Cutting an open sawtooth chain of 8 triangles into fragments: lower bounds in the Hubbard model

The 17 sites have one orbital each, and the 24 bonds are 1–2–…–9, 1–10, 2–10, 2–11, 3–11, 3–12, 4–12, 4–13, 5–13, 5–14, 6–14, 6–15, 7–15, 7–16, 8–16, 8–17 and 9–17. The Hamiltonian is H = −t Σ hᵢⱼ + Σ εᵢnᵢ + U Σ nᵢ↑nᵢ↓, where hᵢⱼ = Σσ (c†ᵢσ cⱼσ + h.c.) hops along a bond. Here t = 1 and U = 3, so energies are in units of t. The site energy εᵢ is 1 on sites 11 and 16, and 0 elsewhere.

We bound E₀, the lowest energy of this finite lattice model with 10 electrons, using interacting pieces of at most five sites.

Bounds are rounded outwards (lower ones down, upper ones up, after a tiny safety margin that can shift even round values), unless marked “about”. Gaps and percentages come from the printed numbers.

From above, the best determinant found gives −17.749 and a matrix-product state of bond dimension 200 gives E₀ ≤ −18.862, with a hopping energy of −22.0. For a lower bound, put xᵢ = nᵢ − 1 and qᵢ = xᵢ²/2. Since Σxᵢ = −7, the on-site terms equal 3Σqᵢ + x₁₁ + x₁₆ − 8.5, and any multiple μ(Σxᵢ + 7) can be subtracted. If H is cut into pieces, E₀ is at least the sum of their lowest eigenvalues, each taken over all electron numbers N and spins S (Anderson's bound).

Start with the bonds. Each term is shared equally among those of the 24 pieces that contain it. Here μ = −3, which leaves a constant of 12.5. Like pieces share a row.

piece | how many | N, S | energy ≥
−h₁₂ + (3/2)q₁ + (3/4)q₂ + (3/2)x₁ + (3/4)x₂ | 12 | 2, 0 | −1.593
−h₁,₁₀ + (3/2)(q₁ + q₁₀) + (3/2)(x₁ + x₁₀) | 2 | 1, 1/2 | −1.751
−h₂₃ + (3/4)(q₂ + q₃) + (3/4)(x₂ + x₃) | 6 | 2, 0 | −1.660
−h₂,₁₁ + (3/4)q₂ + (3/2)q₁₁ + (3/4)x₂ + 2x₁₁ | 4 | 1, 1/2 | −1.905

So E₀ ≥ 12.5 − 12×1.593 − 2×1.751 − 6×1.660 − 4×1.905 = −27.698. The pieces' ground states disagree: ⟨q₂⟩ is 0.150 in {2, 11} but 0.204 in {2, 3} (the symmetry-averaged trial state has 0.227). Moving a little of a term to the piece where it contributes the higher energy raises the sum.

The next table tunes the shares, then adds a free-electron piece that spans the whole graph (its minimum is −Σ|one-electron levels|), and then lets overlapping pieces trade terms Sᵢ·Sⱼ, xᵢxⱼ and longer hops that cancel in the sum. Each entry has its own tuned μ. A piece that lies inside a larger one is dropped.

pieces | how many | sites in each | equal | tuned | free piece | trades | gap/hopping energy | seconds
bonds | 24 | 2 | −27.56 | −26.51 | −21.68 | −21.68 | 13% | 1.6
stars (a site and its neighbours) | 7 | 5 | −20.94 | −19.74 | −19.72 | −19.47 | 2.8% | 2.7
connected triples | 36 | 3 | −27.18 | −24.91 | −21.21 | −20.18 | 6.0% | 4.6
triangles | 8 | 3 | −25.62 | −25.61 | −21.38 | −21.38 | 11% | 0.6
connected sets of four | 52 | 4 | −24.01 | −21.67 | −20.59 | −19.70 | 3.8% | 16

For the stars, the three steps remove 58%, 1% and 12% of the equal shares' gap. Without the free piece, the tuned bonds, connected triples and triangles do worse than simply dropping U, which gives about −22.50.

Here is a whole certificate on the stars, with the shares from the column “tuned” rounded. Here μ = −1.6, which leaves a constant of 2.7. Copies are images under the symmetries of H. A piece's slack is its mean in the symmetry-averaged trial state less its bound.

piece | copies | N, S | energy ≥ | slack
−(h₁₂ + h₁,₁₀ + h₂,₁₀) − 0.7h₂₃ − 0.8h₂,₁₁ + 3(q₁ + q₁₀) + 3.05q₂ − 0.1q₃ + 1.05q₁₁ + 1.6(x₁ + x₁₀) + 1.55x₂ + 0.05x₃ + 0.7x₁₁ | 2 | 4, 0 | −4.130 | 0.037
−0.3h₂₃ − 0.2(h₂,₁₁ + h₄,₁₂) − 0.4h₃₄ − h₃,₁₁ − 0.85h₃,₁₂ − 0.05q₂ + 2.75q₃ + 0.2q₄ + 1.95q₁₁ + 1.7q₁₂ + 0.05(x₂ + x₄) + 1.45x₃ + 1.9x₁₁ + x₁₂ | 2 | 4, 0 | −3.201 | 0.172
−0.6h₃₄ − 0.15h₃,₁₂ − 0.5h₄₅ − 0.8h₄,₁₂ − 0.85h₄,₁₃ − 0.05h₅,₁₃ + 0.35q₃ + 2.75q₄ + 0.05q₅ + 1.3(q₁₂ + q₁₃) + 0.1x₃ + 1.5x₄ + 0.05x₅ + 0.6x₁₂ + 0.65x₁₃ | 2 | 3, 1/2 | −2.471 | 0.177
−0.5(h₄₅ + h₅₆) − 0.15(h₄,₁₃ + h₆,₁₄) − 0.95(h₅,₁₃ + h₅,₁₄) + 0.05(q₄ + q₆) + 2.9q₅ + 1.7(q₁₃ + q₁₄) + 0.05(x₄ + x₆) + 1.5x₅ + 0.95(x₁₃ + x₁₄) | 1 | 4, 0 | −2.865 | 0.134

So E₀ ≥ 2.7 − 2×4.130 − 2×3.201 − 2×2.471 − 2.865 = −19.769. The slacks of all copies add up to 0.906, which is this certificate's gap up to rounding, and 39% of that lies in the piece on {3, 4, 5, 12, 13} and its image. The best entry in the table of all the cuts gives −19.47 ≤ E₀ ≤ −18.862.